Moment hierarchy for the transverse-field Ising antiferromagnet on the hexaboride net, J = (1, 1), h = 1.2

Spins 1/2 with Pauli matrices X, Y, Z sit on the infinite hexaboride net (octahedra joined into a cubic array). Its 3D cell has six sites (A1 to A6), and A3(1,0,0) is A3 shifted by (1,0,0) cells. Each cell's 15 bonds form two symmetry classes:
class 1, J₁ = 1: A1–A2, A1–A4, A1–A5, A1–A6, A2–A3, A2–A4, A2–A6, A3–A4, A3–A5, A3–A6, A4–A5, A5–A6 (making octahedra)
class 2, J₂ = 1: A1–A3(1,0,0), A2–A5(0,−1,0), A4–A6(0,0,1) (making dimers)
H = Σ J ZᵢZⱼ − h Σ Xᵢ counts each bond once, with h = 1.2. Bound the ground-state energy per site, e.

Bounds and proved ranges are rounded outwards (lower ends down, upper ends up). Gaps and percentages come from the printed numbers.

Let z₁, z₂ be the means of ⟨ZZ⟩ over each class and x that of ⟨X⟩ over the sites. Then e = 2z₁ + 0.5 z₂ − 1.2 x. A site's X term anticommutes with its half of its bonds, of norm 2.5. Their squares add, so e ≥ −√(1.2² + 2.5²) ≥ −2.7731.

Any state bounds e from above. These repeat a unit along the given cell vectors, perhaps with commuting or disjoint gates on top, so that interval arithmetic can evaluate them on the infinite lattice.
optimized unit | repeated by | e ≤
twelve unentangled spins | (1,1,0) (1,0,1) (0,1,1) | −1.5700
twelve spins with 30 commuting gates exp(−iθSᶻSᶻ), one a bond, in local axes | (1,1,0) (1,0,1) (0,1,1) | −1.6224
two 12-site clusters | (1,0,1) (1,0,−1) (0,2,0) | −1.6130
one 12-site cluster joined by three 4-site gates | (1,1,0) (1,0,1) (0,1,1) | −1.6328

The matrix ⟨P†Q⟩ over any list of operators is positive semidefinite in every state. A ground state averaged over symmetries keeps its energy, so entries can be equated under translations and 48 point operations, and many vanish or coincide by spin symmetries and time reversal. Optimizing over the remaining entries, or moments, is a semidefinite program, whose dual certificate is verified in interval arithmetic. The list is centred on A1, with 1 included, and reach is the sum of an operator's sites' distances from the centre, in bonds. For example, with A1, A2, A3(1,0,0), A4 as sites 0 to 3, the matrix's real part includes
P \ Q | Z₀ | Z₁ | Z₂ | Z₃ | iY₀
Z₀ | 1 | z₁ | z₂ | z₁ | x
Z₁ | z₁ | 1 | ⟨Z₁Z₂⟩ | z₁ | 0
Z₂ | z₂ | ⟨Z₁Z₂⟩ | 1 | ⟨Z₁Z₂⟩ | 0
Z₃ | z₁ | z₁ | ⟨Z₁Z₂⟩ | 1 | 0
iY₀ | x | 0 | 0 | 0 | 1

rung | operators added (how many) | moments | e ≥ | relative gap to −1.6328 | uncertified z₁, z₂, x | seconds
1 | X, Y, Z to reach 1 (18); H's own bond strings to reach 1 (5) | 17 | −1.8479 | 13% | −0.40, −0.78, 0.55 | <0.1
2 | X, Y, Z to reach 2 (45); H's own bond strings to reach 3 (21) | 84 | −1.7738 | 8.6% | −0.33, −0.67, 0.64 | <0.1
3 | other Pauli strings on bonds to reach 2 (72) | 196 | −1.6927 | 3.7% | −0.29, −0.64, 0.66 | 0.1
4 | products of spins two steps apart to reach 2 (135) | 532 | −1.6757 | 2.6% | −0.29, −0.62, 0.66 | 0.6
5 | three-spin products to reach 2 (270) | 648 | −1.6721 | 2.4% | −0.29, −0.62, 0.66 | 3
6 | X, Y, Z to reach 4 (222); H's own bond strings to reach 4 (25); other Pauli strings on bonds to reach 3 (168); products of spins two steps apart to reach 3 (207) | 4240 | −1.6567 | 1.5% | −0.29, −0.62, 0.65 | 37
Three-spin products live on connected triples.

Starting from rung 5's −1.6721, each group of operators is either dropped or extended by one shell, and the extensions' gains were used to choose rung 6:
operators | e ≥ if dropped | next reach (how many) | moments | e ≥ if extended
X, Y, Z | −1.6725 | 3 (111) | 1566 | −1.6632
H's own bond strings | −1.6727 | 4 (25) | 716 | −1.6720
other Pauli strings on bonds | −1.6730 | 3 (168) | 1486 | −1.6689
products of spins two steps apart | −1.6754 | 3 (207) | 1057 | −1.6707
three-spin products | −1.6757 | not run | – | –
Dropping three-spin products costs most, 0.0036 or 9.2% of that rung's gap. Of the extensions that were run, that of X, Y, Z gains most, 0.0089 or 23% of that rung's gap. Adding other Pauli strings on bonds gained 0.0811 at first, but only 0.0009 of that is lost by dropping them now.

Rung 6 raises the −2.7731 found by hand to −1.6567, with a separate certificate that isn't printed. So −1.6567 ≤ e ≤ −1.6328, which is 0.0628 to 0.0867 below the unentangled state's −1.5700. Diagonalizing 12 sites with periods (1,1,0) (1,0,1) (0,1,1) gives an uncertified −1.6671, which the lower bound rules out for the infinite lattice. Minimizing and maximizing a mean under rung 5 and e ≤ −1.6328 bounds it too.
symmetry-averaged mean | rung 6, uncertified | best trial state | proved range
z₁ | −0.285 | −0.283 | −0.324 to −0.218
z₂ | −0.619 | −0.608 | −0.791 to −0.387
x | 0.647 | 0.635 | 0.505 to 0.804
ZZ on A1–A3 (2 steps) | 0.515 | not run | 0.283 to 0.724
ZZ on A1–A2(1,0,0) (2 steps) | 0.249 | not run | 0.146 to 0.317
ZZ on A1–A2(1,1,0) (3 steps) | −0.239 | not run | −0.356 to 0.064
ZZ on A1–A1(1,0,0) (3 steps) | −0.487 | not run | not run
ZZ on A1–A3(1,1,0) (4 steps) | 0.142 | not run | not run

At other values of h, rung 5 and a state with commuting gates, its repeating unit and angles chosen afresh for each row, give these bounds, beside the rung's uncertified means:
h | e ≥ | e ≤ | relative gap | z₁ | z₂ | x | ZZ on A1–A3
0.45 | −1.2672 | −1.2504 | 1.3% | −0.33 | −0.87 | 0.39 | 0.70
0.7 | −1.3803 | −1.3506 | 2.2% | −0.32 | −0.78 | 0.50 | 0.65
0.95 | −1.5165 | −1.4761 | 2.7% | −0.31 | −0.70 | 0.58 | 0.59
1.45 | −1.8455 | −1.7877 | 3.2% | −0.26 | −0.54 | 0.73 | 0.46
1.7 | −2.0352 | −1.9718 | 3.2% | −0.23 | −0.45 | 0.79 | 0.38
2.2 | −2.4532 | −2.4002 | 2.2% | −0.18 | −0.32 | 0.88 | 0.25